Extinction rate of a population with splitting and hopping

Each site of an infinite chain is empty (0) or holds a particle (1). Strings of adjacent sites change as follows:
1 → 0 at rate 1
010 → 101 at rate 0.5
10 → 01 and 01 → 10 at rate 0.5 each
Bound the gap α above the empty state: the supremum of the rates at which the mean particle number decays exponentially from every finite start.

Bounds are rounded outwards (lower ones down, upper ones up). Percentages come from the printed bounds.

Let [w] count the occurrences of a pattern w, with * for any site, and let a prime denote the expected rate of change. Empty sites can be eliminated, as in [10] = [1] − [11]. Then
[1]′ = −0.5[1] − [11] + 0.5[111]
[11]′ = −3[11] + 2[1*1] − [111] − 0.5[1*11] − 0.5[11*1] + [1111]
[1*1]′ = 0.5[1] − 5[1*1] + 1.5[111] + 2[1**1] − [1111] − 0.5[1**11] + 0.5[1*111] − 0.5[11**1] + 0.5[111*1]
[111]′ = −4[111] + [1*11] + [11*1] − [1111] − [11*11] + [11111]

Lower bounds. These equations need not close. It is enough to find a combination F, at least a multiple of the particle number, with F′ ≤ −γF in every finite configuration; then α ≥ γ.
- F = [1] has F′ = −0.5[1] − [11] + 0.5[111]. On the configurations 1, 11, 101, 111, 1001, 1011, 1101, 1111, −F′/F is 0.50, 1.00, 0.50, 1.00, 0.50, 0.83, 0.83, 1.00. In general −F′ − 0.5F = 0.5[11] + 0.5[011] ≥ 0, so α ≥ 0.5.
- F = 50[1] − 20[11] − 9[1*1] + 9[111] = 30[1] + 11[01] + 9[001] has F′ = −29.5[1] + 10[11] + 5[1*1] − 4.5[111] − 18[1**1] + 19[1*11] + 19[11*1] − 20[1111] + 4.5[1**11] − 4.5[1*111] + 4.5[11**1] − 9[11*11] − 4.5[111*1] + 9[11111]. On the configurations 1, 11, 101, 111, 1001, 1011, 1101, 1111, −F′/F is 0.59, 0.61, 0.59, 0.62, 0.77, 0.60, 0.60, 0.62. In general −F′ − 0.59F = 0.11[11] + 1.19[111] + 0.31[0101] + 10[1001] + 0.69[1100] + [00011] + 4.5[01001] + 3.5[10010] ≥ 0, so α ≥ 0.59.

Upper bounds. Ending the process once its particles span more than 3 sites only speeds the decay. The shapes 1, 11, 101, 111 then have the generator G = [[−1.5,0,0.5,0], [2,−3,1,0], [2,1,−5,0], [0,2,1,−4]]. The vector f = (15, 22, 13, 19) has −Gf = (16, 23, 13, 19) ≤ 1.07f, so α ≤ 1.07. Widths 2, 4, 6, 9, 12 with f optimized give 1.50, 0.848, 0.688, 0.628, 0.6155 (the last in 4 s).

An F with F′ ≥ −γF likewise gives α ≤ γ. Linear programs over the patterns up to each length, verified in integers, give:
length | α ≥ | α ≤ | seconds
1 | 0.500 | 1.00 | 0.2
2 | 0.500 | 0.892 | 0.2
3 | 0.591 | 0.750 | 0.2
4 | 0.6075 | 0.685 | 0.3
5 | 0.6111 | 0.652 | 0.4
6 | 0.6120 | 0.635 | 0.8
8 | 0.6123 | 0.6198 | 16

So 0.6123 ≤ α ≤ 0.6155, a width of 0.52% of the upper bound. Counts of single sites reach 81% of the upper bound.